Delsarte–Yudin bounds for 41 particles on the sphere S³ with the harmonic contact repulsion max(0, 1 − r/1.4)²

N = 41 classical particles lie on the unit sphere in ℝ⁴, and r is the chord between two. The energy E sums max(0, 1 − r/1.4)² over all 820 pairs, and E₀ is its minimum. Particles may coincide.

Bounds are rounded outwards (lower ones down, upper ones up). Gaps and the slack on the trial come from the printed bounds, and shares of the slack are rounded so that they add up.

Write max(0, 1 − r/1.4)² as f(t), with t = x·y = 1 − r²/2. The zonal polynomials of S³ are P₁ = t, P₂ = (4t² − 1)/3, P₃ = 2t³ − t, P₄ = (16t⁴ − 12t² + 1)/5, P₅ = (16t⁵ − 16t³ + 3t)/3, … By the addition theorem, each structure factor S_k = 1 + (2/41) Σ_pairs P_k(t) is a sum of squares. For h = Σ c_k P_k,
E = 840.5 c₀ − 20.5 h(1) + Σ_pairs (f − h) + 20.5 Σ_(k≥1) c_k S_k,
so E₀ ≥ 840.5 c₀ − 20.5 h(1) if h ≤ f and c₁, c₂, … ≥ 0. Numerically f = 0.0539 + 0.158 P₁ + 0.206 P₂ + 0.164 P₃ + 0.0884 P₄ + 0.0437 P₅ + 0.0363 P₆ + 0.0350 P₇ + 0.0247 P₈ + … No coefficient with 1 ≤ k ≤ 20 is below −10⁻⁵.

Linear programs find h, and interval arithmetic proves h ≤ f. The dual optimum (uncertified) gives a particle w partners at each contact point t, and its first negative S_k shows the least degree worth trying next. Up to degree 1 nothing beats h = 0 noticeably.
degree | t (w) with w ≥ 0.01 | f(t) | lower bound | next S_k ≤ −0.002 (k ≤ 20) | seconds
2 | −1 (7.8), 0.212 (32.2) | 0, 0.011 | 7.0 | S₃ = −13 | 0.09
3 | −0.522 (19.3), 0.439 (20.7) | 0, 0.059 | 25.11 | S₄ = −6.2 | 0.05
4 | −1 (2.1), −0.428 (16.2), 0.155 (11.2), 0.61 (10.4) | 0, 0, 0.005, 0.136 | 30.257 | S₅ = −2.6 | 0.06
5 | −1 (1.6), −0.51 (14.3), 0.147 (15.9), 0.662 (8.3) | 0, 0, 0.004, 0.17 | 30.408 | S₇ = −3.6 | 0.06
7 | −0.879 (3.4), −0.448 (12.9), 0.133 (14.6), 0.645 (9.1) | 0, 0, 0.004, 0.159 | 30.536 | S₁₀ = −0.26 | 0.06
10 | −0.877 (3.5), −0.442 (13.1), 0.141 (14.5), 0.648 (8.9) | 0, 0, 0.004, 0.161 | 30.537 | S₁₁ = −1.7 | 0.1
14 | −0.9 (2.8), −0.533 (8.5), −0.3 (5.9), 0.126 (12.3), 0.368 (2.2), 0.655 (8.3) | 0, 0, 0, 0.003, 0.039, 0.165 | 30.686 | S₁₉ = −0.69 | 0.09
20 | −0.909 (2.5), …, 0.123 (12.7), 0.25 (0.26), 0.464 (2.6), 0.663 (7.5) | 0, …, 0.003, 0.016, 0.068, 0.171 | 30.701 | – | 0.1

The best of 300 descents has, numerically, 21 kinds of site, with t from −0.931 to 0.751. Its S_k start 4.9×10⁻⁵, 8.3×10⁻⁵, 0.0012, 0.0049, 0.27, 1.1, 0.22, 1.4. Its verified energy gives 30.701 ≤ E₀ ≤ 30.933. Random positions average 44.21, so the correlation energy (the amount that the upper bound saves) is 13.28. Relative to the correlation energy, the gap is 180% at degree 2, 44% at 3, 5.1% at 4, 4.0% at 5, 3.0% at 7, 3.0% at 10, 1.9% at 14 and 1.7% at 20.

A short certificate is exactly
h = 0.05071 + 0.1469 P₁ + 0.1844 P₂ + 0.133 P₃ + 0.05 P₄ + 0.0045 P₅ + 0.0044 P₇ + 0.0019 P₁₀ + 0.0058 P₁₁ + 0.0018 P₁₂,
with h ≤ f proved on 27 subintervals. It has h(1) = 0.58341 against f(1) = 1, so E₀ ≥ 30.661. Its slack on the trial is 0.272. From unrounded values, the S_k supply 46.7% of that, including S₅ (9.3%), S₇ (7.3%), S₁₀ (7.5%), S₁₁ (13.4%) and S₁₂ (6.0%). The table shares out the rest, assigning the trial's pairs to the nearest local minimum of f − h.
t | P₁, P₂, P₃, P₄, P₅, P₇, P₁₀, P₁₁, P₁₂ | f | h | pairs | share of slack
−0.9 | −0.9, 0.747, −0.558, 0.356, −0.161, 0.129, −0.202, 0.146, −0.072 | 0 | −0.00008 | 63 | 7.3%
−0.529 | −0.529, 0.04, 0.233, −0.221, 0.04, −0.143, −0.106, 0.039, 0.052 | 0 | −0.00007 | 178 | 7.2%
−0.297 | −0.297, −0.216, 0.245, 0.013, −0.17, 0.087, 0.094, −0.04, −0.057 | 0 | −0.00004 | 118 | 8.6%
0.128 | 0.128, −0.311, −0.124, 0.162, 0.117, −0.108, −0.015, −0.084, −0.008 | 0.00322 | 0.00321 | 233 | 12.8%
0.366 | 0.366, −0.155, −0.268, −0.064, 0.14, −0.019, 0.054, 0.087, 0.013 | 0.03829 | 0.03828 | 65 | 1.6%
0.655 | 0.655, 0.239, −0.093, −0.241, −0.201, 0.089, 0.0002, −0.083, −0.101 | 0.16538 | 0.16537 | 163 | 15.8%

The same h gives E₀ ≥ 0.025355N² − 0.291705N for every N.
N | lower | upper
39 | 27.188 | 27.445
40 | 28.899 | 29.159
41 | 30.661 | 30.933
42 | 32.474 | 32.757
43 | 34.338 | 34.631